10 + 7 unequal charges on the sphere S³ with the logarithmic repulsion −ln r

17 classical particles lie on the unit sphere in ℝ⁴: 10 of kind A with charge q = 1 and 7 of kind B with charge q = 2. A pair at chord distance r has the energy qq′ times −ln r. Enclose the lowest total energy E₀.

Bounds are rounded outwards (lower ones down, upper ones up). Unless stated otherwise, gaps come from the printed bounds.

With t = x·y = 1 − r²/2, two unit charges have f(t) = −½ ln(2 − 2t). The zonal polynomials of S³ are P₁ = t, P₂ = (4t² − 1)/3, P₃ = 2t³ − t, P₄ = (16t⁴ − 12t² + 1)/5, … By the addition theorem, Σ_ij z_i z_j P_k(t_ij) ≥ 0 for any weights z.

First take z = q. Then any h = Σ c_k P_k ≤ f with c₁, c₂, … ≥ 0 gives E₀ ≥ [576c₀ − 38h(1)]/2, as Σq = 24 and Σq² = 38. That is the Delsarte–Yudin problem for M = 288/19 ≈ 15.158 equal particles. If their low multipoles vanished, a particle's partners would have Σ t^j = M⟨t^j⟩ − 1, with the uniform average ⟨t^j⟩, that is −1, 2.7895, −1, 0.8947, −1, … The best h of degree m touches f at the nodes t of their Gauss or Radau rule, with weights w, and proves 19 Σ w f. The table uses the unrounded t and w.
m | t (w) | f(t) | lower bound
1 | −0.071 (14.16) | −0.3807 | −102.5
2 | −1 (2.58), 0.136 (11.58) | −0.6931, −0.2735 | −94.11
3 | −0.593 (5.85), 0.297 (8.3) | −0.5793, −0.1702 | −91.274
4 | −1 (0.34), −0.536 (5.85), 0.311 (7.97) | −0.6931, −0.5613, −0.1605 | −91.154

A single h touches f at the same t for all pairs, whatever their charges. Instead give pairs of the kinds a and b their own h_ab = c_ab + Σ G_k[a, b] P_k ≤ f. If the matrices G_k are positive semidefinite, each multipole term T_k = ½ Σ_ij q_i q_j G_k[a_i, a_j] P_k(t_ij) is nonnegative, and E is a constant plus Σ_pairs qq′(f − h_ab) + Σ T_k. A certificate of degree 4, checked in interval arithmetic, is
h_AA = −0.2674 + 0.6115 P₁ + 0.2702 P₂ + 0.1228 P₃ + 0.0383 P₄
h_AB = −0.27337 + 0.5883 P₁ + 0.2354 P₂ + 0.0868 P₃ + 0.0177 P₄
h_BB = −0.28048 + 0.566 P₁ + 0.2051 P₂ + 0.0614 P₃ + 0.0082 P₄
The G_k pass an exact positivity test, with determinants 1.2×10⁻⁵, 4.9×10⁻⁶, 5.7×10⁻⁶, 7.7×10⁻⁷. The constant is qq′c_ab for each pair, less ½q² Σ_k G_k[a, a] for each particle:
E₀ ≥ 45 × (−0.2674) + 140 × (−0.27337) + 84 × (−0.28048) − 5 × 1.0428 − 14 × 0.8407 = −90.84892.

Semidefinite programs give the best certificates. The middle columns are the dual optimum's nearest shell with at least 0.05 partners, as t (partners), and are uncertified.
degree | A around A | A around B | B around B | lower bound | seconds
1 | −0.017 (9) | −0.063 (10) | −0.112 (6) | −102.4 | 0.04
2 | 0.222 (7.89) | 0.147 (7.67) | 0.067 (5.27) | −94.00 | 0.07
4 | 0.507 (3.84) | 0.324 (5.72) | 0.165 (4) | −90.843 | 0.2
5 | 0.481 (4.97) | 0.338 (4.56) | 0.18 (4.52) | −90.821 | 0.2
9 | 0.483 (5.08) | 0.335 (4.45) | 0.185 (4.57) | −90.819 | 0.4
16 | 0.483 (5.08) | 0.334 (4.45) | 0.185 (4.56) | −90.819 | 0.5

The best of 800 numerical descents has its nearest pairs in these ranges (up to four in a row).
pairs | t (partners) | energy of all such pairs
A around A | 0.59 (0.6), 0.52 to 0.41 (2.8), 0.17 (0.2), 0.09 (0.8) | −13.990
A around B | 0.38 to 0.26 (5.29), −0.19 to −0.21 (1.14), −0.3 to −0.37 (1), −0.44 (0.29) | −44.914
B around B | 0.22 to 0.13 (3.71), −0.64 (1.14), −0.7 to −0.74 (1.14) | −31.812
So −90.819 ≤ E₀ ≤ −90.716. Relative to the correlation energy (the 23.47 saved over random positions), the gap is 1.9% with a single h of degree 4, and with matrices 50% at degree 1, 14% at 2, 0.54% at 4, 0.45% at 5, 0.44% at 9 and 0.44% at 16.

From unrounded values, the last gap comes from f − h on AA pairs (24%), f − h on AB pairs (24%), T₅ (18%), T₄ (11%) and other terms, each no larger (23% in all). In the degree-16 certificate, the top eigenvectors of G₁, G₂, …, times the charges, weight a B 1.92, 1.71, 1.34, 0.75 times as much as an A, against the charge ratio 2.